Slowest relaxation of a stirred mixture of 4 species

N particles react by
A + B ⇌ B + C, k = 2 forward, 3 back
A + B ⇌ B + D, k = 1 forward, 3 back
A + B ⇌ 2C, k = 4 forward, 3 back
A + C ⇌ 2B, k = 1 forward, 6 back
A + D ⇌ 2D, k = 2 forward, 6 back
B + C ⇌ 2C, k = 4 forward, 2 back
B + C ⇌ C + D, k = 2 forward, 2 back
at rates k·nn′/N, or k·n(n − 1)/N for like reactants. Bound the master equation's least nonzero decay rate Δ, over all compositions, as N → ∞.

All bounds are rounded outwards (lower ones down, upper ones up). The percentage width comes from the printed bounds.

Write dp/dt = −Hp/N. Detailed balance holds at A:B:C:D = 3:1:2:1, so H is similar to a sum of positive terms hᵢⱼ, one for each pair of particles. Two particles: H = [[7,−3,−3,−6,0], [−2,9,0,−4,−2], [−1,0,3,0,0], [−4,−4,0,10,0], [0,−2,0,0,2]] on AB,BC,BD,CC,CD; H = [[1,−12], [−1,12]] on AC,BB; H = [[2,−12], [−2,12]] on AD,DD; and H = 0 on any other pair. So a pair term has norm at most 14.55.

Upper bounds. The fractions obey a′ = −7ab − ac − 2ad + 6b² + 3bc + 3bd + 3c² + 6d², b′ = −4ab + 2ac − 12b² − 6bc + 5c² + 2cd, c′ = 10ab − ac + 6b² + bc − 8c², d′ = ab + 2ad + 2bc − 3bd − 2cd − 6d². Near an equilibrium, linear observables are eigenfunctions up to an error of order 1/√N, so each nonzero eigenvalue x of the linearized dynamics is at least Δ. Among the species present, its matrix is minus the Jacobian. For absent species it is instead minus the rate matrix of one such particle in that background, which counts as lost when a reaction leaves two of them. For example, by composition A:B:C:D,
1:0:0:0 has [[0,0,0,0], [0,7,0,0], [0,0,1,0], [0,0,0,2]], x(x − 1)(x − 2)(x − 7) = 0, so Δ ≤ 1.
3:0:0:1 has [[2,0,0,−6], [0,18,0,0], [0,0,5,0], [−2,0,0,6]]/4, x(4x − 5)(x − 2)(2x − 9) = 0, so Δ ≤ 5/4.
3:1:2:1 has [[11,0,−12,−9], [0,48,−22,−4], [−8,−44,34,0], [−3,−4,0,13]]/7, x(x − 2)(49x² − 644x + 1348) = 0, so Δ ≤ 2.

Lower bounds. H² sums products of pair terms that coincide (≥ 0), share one particle (T) or are disjoint (R ≥ 0). If T + tR ≥ κH for n particles and some fixed t, averaging over the n-subsets of N particles gives T + tR(n − 3)/(N − 3) ≥ κH(N − 2)/(n − 2). For large N the left side is at most H², so Δ ≥ κ/(n − 2). For n = 3, κ is the least generalized eigenvalue away from the zero mode. On the classes of connected states on which H acts:
the 16 states connected to AAB: κ = −11.00
AAD,ADD,DDD: H = [[4,−12,0], [−4,16,−36], [0,−4,36]], T = [[8,−72,432], [−24,224,−1368], [16,−152,936]], κ² − 28κ + 4 = 0, κ = 14 − 8√3
That proves nothing.
For n = 4, t = 1, κ is the least generalized eigenvalue away from the zero mode. On the classes of connected states on which H acts:
the 30 states connected to AAAB: κ = −10.22
AAAD,AADD,ADDD,DDDD: H = [[6,−12,0,0], [−6,20,−36,0], [0,−8,42,−72], [0,0,−6,72]], T + R = [[24,−144,432,0], [−72,480,−1728,2592], [48,−384,1896,−7200], [0,48,−600,4608]], (κ − 28)(κ² − 70κ + 24) = 0, κ = 35 − √1201
That proves nothing.

Lower bounds on Δ as n grows. Knabe's version uses only the n-particle gap ε and the pair term's norm, and the other columns are κ/(n − 2):
n | largest matrix | gap ε of H ≥ | Knabe (ε − 14.55)/(n − 2) | t = 0 | t = 1 | t = 100 | seconds
3 | 16 | 1.115 | none | fails (≈ −11) | fails (≈ −11) | fails (≈ −11) | 0.02
4 | 30 | 2.11 | none | fails (≈ −6.2) | fails (≈ −5.1) | fails (≈ −1.5) | 0.02
5 | 50 | 3.055 | none | fails (≈ −4.3) | fails (≈ −3.1) | fails (≈ −0.24) | 0.03
7 | 112 | 4.967 | none | fails (≈ −2.6) | fails (≈ −1.5) | 0.527 | 0.06
10 | 275 | 7.952 | none | fails (≈ −1.5) | fails (≈ −0.60) | 0.925 | 0.3

So 0.925 ≤ Δ ≤ 1, a width of 7.5% of the upper bound. A worst state (uncertified) at n = 10, t = 100 has mean composition 87:<1:11:2%, against 100:0:0:0% for the best equilibrium above.